Choosing moments to bound the energy of 2,2′-bithiophene in the Hubbard model

The molecule is C₈H₆S₂, with the SMILES c1csc(-c2cccs2)c1. Its 10 heavy atoms, numbered in that order, have one π orbital each, and the 11 bonds are 1–2–…–9, 1–10, 4–10 and 5–9. The Hamiltonian is H = −t Σ hᵢⱼ + Σ εᵢnᵢ + U Σ nᵢ↑nᵢ↓, where hᵢⱼ = Σσ (c†ᵢσ cⱼσ + h.c.) hops along a bond. Here t = 1 and U = 2, so energies are in units of t. The site energy εᵢ is −2 on sulfurs 3 and 9, and 0 elsewhere.

E₀ is the lowest energy of this finite lattice model with 12 π electrons. Which of 10 families of constraints raise a lower bound on it most cheaply?

Bounds are rounded outwards (lower ones down, upper ones up). Unless stated otherwise, gaps and percentages come from the printed numbers.

The Hückel levels are −3.034, −2.765, −1.320, −1.239, −1, −0.326, 0.806, 1.375, 1.549 and 1.955, so 12 free electrons close a shell below a gap of 1.132, at a total of −19.37. With the interaction, the best determinant found gives E₀ ≤ −11.87229, and a Lanczos vector of spin 0 over 44,100 determinants gives E₀ ≤ −12.40885. Their difference, 0.53656, serves as the correlation energy.

A ground state makes the matrix ⟨A†B⟩ positive semidefinite for A, B in any list of operators, and has ⟨A†(Σnᵢ − 12)⟩ = 0, so the least ⟨H⟩ under these conditions is a lower bound. The first list has 1, cᵢσ, nᵢ, nᵢ↑nᵢ↓, cᵢ↑cᵢ↓, the spins Sᵢ and their adjoints. Averaging over spin rotations and the symmetry (1↔7, 2↔8, 3↔9, 4↔5, 6↔10) leaves 180 unknown moments, and the bound is −15.36958. No state has the optimal moments found. They make atom 2 empty, single and double with probabilities p₀ = 0.000, p₁ = 0.985 and p₂ = 0.015, for which Cauchy–Schwarz limits √(⟨h₁₂⟩² + ⟨h₂₃⟩²) to √(8p₁)(√p₀ + √p₂) = 0.34, yet they have √(1.531² + 0.883²) = 1.77.

At atom 4 the equations of motion are
  [c₄↑, H] = −c₃↑ − c₅↑ − c₁₀↑ + 2n₄↓c₄↑,
  [n₄↓c₄↑, H] = 2n₄↓c₄↑ − (n₄↓c₃↑ − S⁻₄c₃↓ + c†₃↓c₄↑c₄↓) − (n₄↓c₅↑ − S⁻₄c₅↓ + c†₅↓c₄↑c₄↓) − (n₄↓c₁₀↑ − S⁻₄c₁₀↓ + c†₁₀↓c₄↑c₄↓).
They suggest some of these 10 candidates, each taken together with adjoints, spin-rotated images and i ↔ j:
- Hubbard operators: nᵢ↓cᵢ↑ on the 10 atoms
- bond hops: c†ᵢσ cⱼσ′ on the 11 bonds
- bond pairs: cᵢσ cⱼσ′ on the 11 bonds
- spin-dressed electrons: Sᶻᵢcⱼ↑ + S⁻ᵢcⱼ↓ on the 11 bonds
- pair-dressed holes: c†ⱼ↓cᵢ↑cᵢ↓ on the 11 bonds
- electron triples: cᵢ↑cᵢ↓cⱼ↑ on the 11 bonds
- assisted hops: Σσ (nᵢ,−σ − ½)c†ᵢσ cⱼσ on the 11 bonds
- distant spin dressings: Sᶻᵢcₖ↑ + S⁻ᵢcₖ↓ on the 14 pairs i, k two bonds apart
- distant pair dressings: c†ₖ↓cᵢ↑cᵢ↓ on the 14 pairs i, k two bonds apart
- two-site density matrices: ρ ⪰ 0 on the 11 bonds

Each round tries every candidate left. The table gives the share of the remaining gap that it closes, and in brackets the moments that it adds. Of those that close at least 2% and a third of the round's largest share, the best per added moment is kept. A row ends when its family is kept. We stop after six rounds. Figures for sets whose bounds aren't printed use unrounded values.

candidate | round 1 | round 2 | round 3 | round 4 | round 5 | round 6
Hubbard operators | 91% (70) | 86% (53)
bond hops | 82% (256) | 73% (245) | 5% (245) | 12% (224) | 4% (192) | 9% (178)
bond pairs | 34% (115) | 22% (104) | 0% (104) | 0.4% (97) | <0.1% (97) | 8% (76)
spin-dressed electrons | 0% (213) | 47% (196) | 60% (284)
pair-dressed holes | 51% (200) | 31% (189) | 13% (277) | 28% (448) | 19% (633)
electron triples | 0% (148) | 3% (136) | 0% (136) | 0% (129) | 0% (129) | 11% (87)
assisted hops | 39% (444) | 22% (427) | 2% (420) | 0% (420) | 0.3% (420) | 1% (392)
distant spin dressings | 0% (308) | 20% (308) | 29% (393) | 53% (597)
distant pair dressings | 8% (287) | 12% (287) | 6% (385) | 19% (602) | 21% (826) | 37% (920)
two-site density matrices | 34% (17)

round | added | moments | largest block | seconds for the kept set | E₀ ≥ | gap/correlation energy
1 | two-site density matrices | 197 | 10 | 0.2 | −14.35403 | 363%
2 | Hubbard operators | 250 | 10 | 0.2 | −12.68073 | 51%
3 | spin-dressed electrons | 534 | 21 | 0.6 | −12.51896 | 21%
4 | distant spin dressings | 1131 | 35 | 2.7 | −12.46102 | 9.7%
5 | pair-dressed holes | 1764 | 46 | 6.2 | −12.45088 | 7.8%
6 | distant pair dressings | 2684 | 60 | 16 | −12.43530 | 4.9%

The spin-dressed electrons work together with the two-site density matrices: they raise the bound by under 0.001 in round 1, but by 0.909 in round 2. Once the Hubbard operators are in, the gain from bond hops falls from 1.415 to 0.015. Leaving one family out of the final set multiplies its gap by 1.03 (two-site density matrices), 12 (Hubbard operators), 4.5 (spin-dressed electrons), 2.2 (distant spin dressings), 1.55 (pair-dressed holes) and 1.59 (distant pair dressings).

Here are some uncertified moments of the optima found, beside the symmetry-averaged trial state's. Spin correlations are left out where the energy needn't fix them yet.

moment | round 1 | round 2 | round 6 | trial state
⟨n₁⟩ | 1.059 | 1.106 | 1.109 | 1.110
⟨n₂⟩ | 1.084 | 1.063 | 1.064 | 1.063
⟨n₃⟩ | 1.696 | 1.656 | 1.649 | 1.648
⟨n₄⟩ | 1.080 | 1.066 | 1.063 | 1.063
⟨n₆⟩ | 1.080 | 1.109 | 1.115 | 1.116
⟨n₁↑n₁↓⟩ | 0.133 | 0.227 | 0.241 | 0.244
⟨n₂↑n₂↓⟩ | 0.142 | 0.179 | 0.210 | 0.214
⟨n₃↑n₃↓⟩ | 0.699 | 0.668 | 0.667 | 0.667
⟨n₄↑n₄↓⟩ | 0.118 | 0.197 | 0.225 | 0.226
⟨n₆↑n₆↓⟩ | 0.136 | 0.220 | 0.243 | 0.248
⟨h₁₂⟩ | 1.377 | 1.352 | 1.406 | 1.415
⟨h₁,₁₀⟩ | 1.365 | 1.193 | 1.141 | 1.140
⟨h₂₃⟩ | 0.927 | 0.942 | 0.946 | 0.950
⟨h₃₄⟩ | 0.850 | 0.868 | 0.897 | 0.900
⟨h₄₅⟩ | 1.025 | 0.842 | 0.774 | 0.754
⟨h₄,₁₀⟩ | 1.209 | 1.234 | 1.313 | 1.326
⟨S₁·S₂⟩ | – | – | −0.294 | −0.294
⟨S₁·S₁₀⟩ | – | – | −0.189 | −0.183
⟨S₂·S₃⟩ | – | – | −0.102 | −0.103
⟨S₃·S₄⟩ | – | – | −0.089 | −0.090
⟨S₄·S₅⟩ | – | – | −0.086 | −0.075
⟨S₄·S₁₀⟩ | – | – | −0.250 | −0.252

With the multipliers checked in interval arithmetic, the families kept give −12.43530 ≤ E₀ ≤ −12.40885.